Barta's bound for the XY model on a triangulated polyhedron with 17 vertices

For 17 spins 1/2, H = Σ (−SᵢˣSⱼˣ − SᵢʸSⱼʸ) over 45 bonds: the path 1–2–…–17, 1–3, 1–4, 1–15, 1–16, 2–6, 2–7, 2–16, 3–5, 3–6, 4–9, 4–15, 5–8, 5–9, 6–8, 7–11, 7–12, 7–16, 8–10, 8–11, 9–14, 9–15, 10–13, 10–14, 11–13, 12–16, 12–17, 13–17, 14–17, 15–17. Bound the lowest energy E with total Sᶻ = 1/2, and the step from E to the lowest energy with Sᶻ = 3/2.

Bounds are rounded outwards (lower ones down, upper ones up) unless marked “about”, and the stars' minima are rounded down. Errors and the step's range come from the printed bounds.

Every exchange element is −1/2, though the graph has odd loops, so E ≥ min Hψ/ψ for any ψ > 0 on the 24,310 configurations with 8 spins down. If a counts antiparallel bonds, ψ = 1 has Hψ/ψ = −0.5a. As a is at most 30 and averages 45×2×8×9/(17×16) = 405/17, −15 ≤ E ≤ −11.911.

Take ψ = tᵃ with t = 1.08. Exchanging an antiparallel bond's spins adds −½t^(the change in a) to the diagonal energy. The worst configuration at each a:
a | configurations | down spins of the worst | Hψ/ψ
30 | 145 | {1,3,7,8,9,12,13,15} | −½(2 + 12t⁻¹ + 10t⁻² + 4t⁻³ + 2t⁻⁴) ≥ −13.165
29 | 560 | {1,2,6,8,9,12,13,15} | −½(5 + 14t⁻¹ + 8t⁻² + 2t⁻³) ≥ −13.205
28 | 1335 | {2,4,6,9,11,12,13,15} | −½(2t + 10 + 10t⁻¹ + 4t⁻² + 2t⁻³) ≥ −13.219
27 | 2340 | {2,4,6,7,9,11,13,15} | −½(t² + 3t + 12 + 7t⁻¹ + 4t⁻²) ≥ −13.159
26 | 3200 | {2,3,4,7,9,10,12,14} | −½(3t² + 5t + 13 + 3t⁻¹ + 2t⁻²) ≥ −13.196
25 | 3340 | {1,4,6,7,8,11,14,15} | −½(2t³ + 4t² + 4t + 12 + t⁻¹ + t⁻² + t⁻³) ≥ −13.042
24 | 3250 | {1,2,7,8,9,11,14,15} | −½(4t³ + 6t² + 4t + 4 + 4t⁻¹ + 2t⁻²) ≥ −12.888
23 | 2810 | {2,4,7,8,9,10,15,16} | −½(t⁴ + 6t³ + 2t² + 6t + 4 + 2t⁻¹ + 2t⁻²) ≥ −12.650
22 | 2240 | {1,4,7,8,9,11,12,15} | −½(2t⁴ + 6t³ + 6t² + 4t + 2 + 2t⁻¹) ≥ −12.725
21 | 1890 | {1,2,7,8,9,10,15,16} | −½(2t⁵ + 3t⁴ + 4t³ + 2t² + 8t + 2) ≥ −12.516
20 | 1315 | {1,2,3,4,10,11,12,13} | −½(2t⁵ + 4t⁴ + 6t³ + 4t² + 4t) ≥ −12.463
19 | 740 | {1,3,4,5,8,10,11,13} | −½(3t⁵ + 5t⁴ + t³ + 5t² + 4t + 1) ≥ −11.812
18 | 500 | {4…9,11,15} | −½(2t⁵ + 5t⁴ + 4t³ + 4t² + 2t + 1) ≥ −11.303
17 | 300 | {4…9,11,12} | −½(t⁶ + 3t⁵ + 6t⁴ + 2t³ + 3t² + t + 1) ≥ −11.129
16 | 165 | {1,2,3,6,7,8,10,11} | −½(t⁶ + 3t⁵ + 6t⁴ + 2t³ + 3t² + t) ≥ −10.629
15 | 110 | {2,5…11} | −½(2t⁶ + t⁵ + 7t⁴ + 3t³ + t² + 1) ≥ −10.057
14 | 50 | {2,3,5,6,7,8,10,11} | −½(2t⁶ + 2t⁵ + 7t⁴ + t³ + t² + t) ≥ −9.571
13 | 10 | {2…9} | −½(6t⁵ + 3t⁴ + 2t³ + 2t²) ≥ −8.875
12 | 10 | {1…8} | −½(6t⁵ + 4t³ + 2t²) ≥ −8.094
So E ≥ −13.219. Raising t worsens the row a = 26, and lowering it a = 28. Numerically, those values of a hold 18% and 12% of the true state's weight.

For comparison, a star of d bonds with Sᶻ = m has its lowest level at −Δ/4 − ½√((d+1)²/4 + (Δ² − 1)m²) if |m| ≤ (d − 1)/2, where Δ = 0 is the zz coupling. Its polarized states, at Δd/4, lie higher. H is half the sum of the stars of 5 and 6 bonds around every site, with the minima −6/4 and −½√(3.5² − 1×0.5²), so E ≥ ½(−12×1.5 − 5×1.733) = −13.3325.

The eigenvector certifies −12.42073 ≤ E ≤ −12.42072. Barta's and Rayleigh's bounds, each optimized, with parameters counted after symmetry and errors relative to that upper end:
  tᵃ (1 parameter, 0.1 s): −13.202 (6.3%) and −12.378 (0.34%)
  a factor per bond and site (6 parameters, 0.1 s): −13.106 (5.5%) and −12.383 (0.30%)
  + pairs at distance 2 (12 parameters, 0.3 s): −12.585 (1.3%) and −12.41990 (0.0066%)
  + all pairs (13 parameters, 0.3 s): −12.550 (1.0%) and −12.42021 (0.0041%)
Rayleigh's best t is about 1.126, and at its unrounded value Barta's bound is about −14.1.

With 7 spins down, such functions give [−12.206, −12.06501]. So by them alone the step lies between −12.206 + 12.42021 = 0.21421 and −12.06501 + 12.55 = 0.48499. That sector's eigenvector certifies [−12.06549, −12.06548], and the two eigenvectors narrow the difference to [0.35523, 0.35525].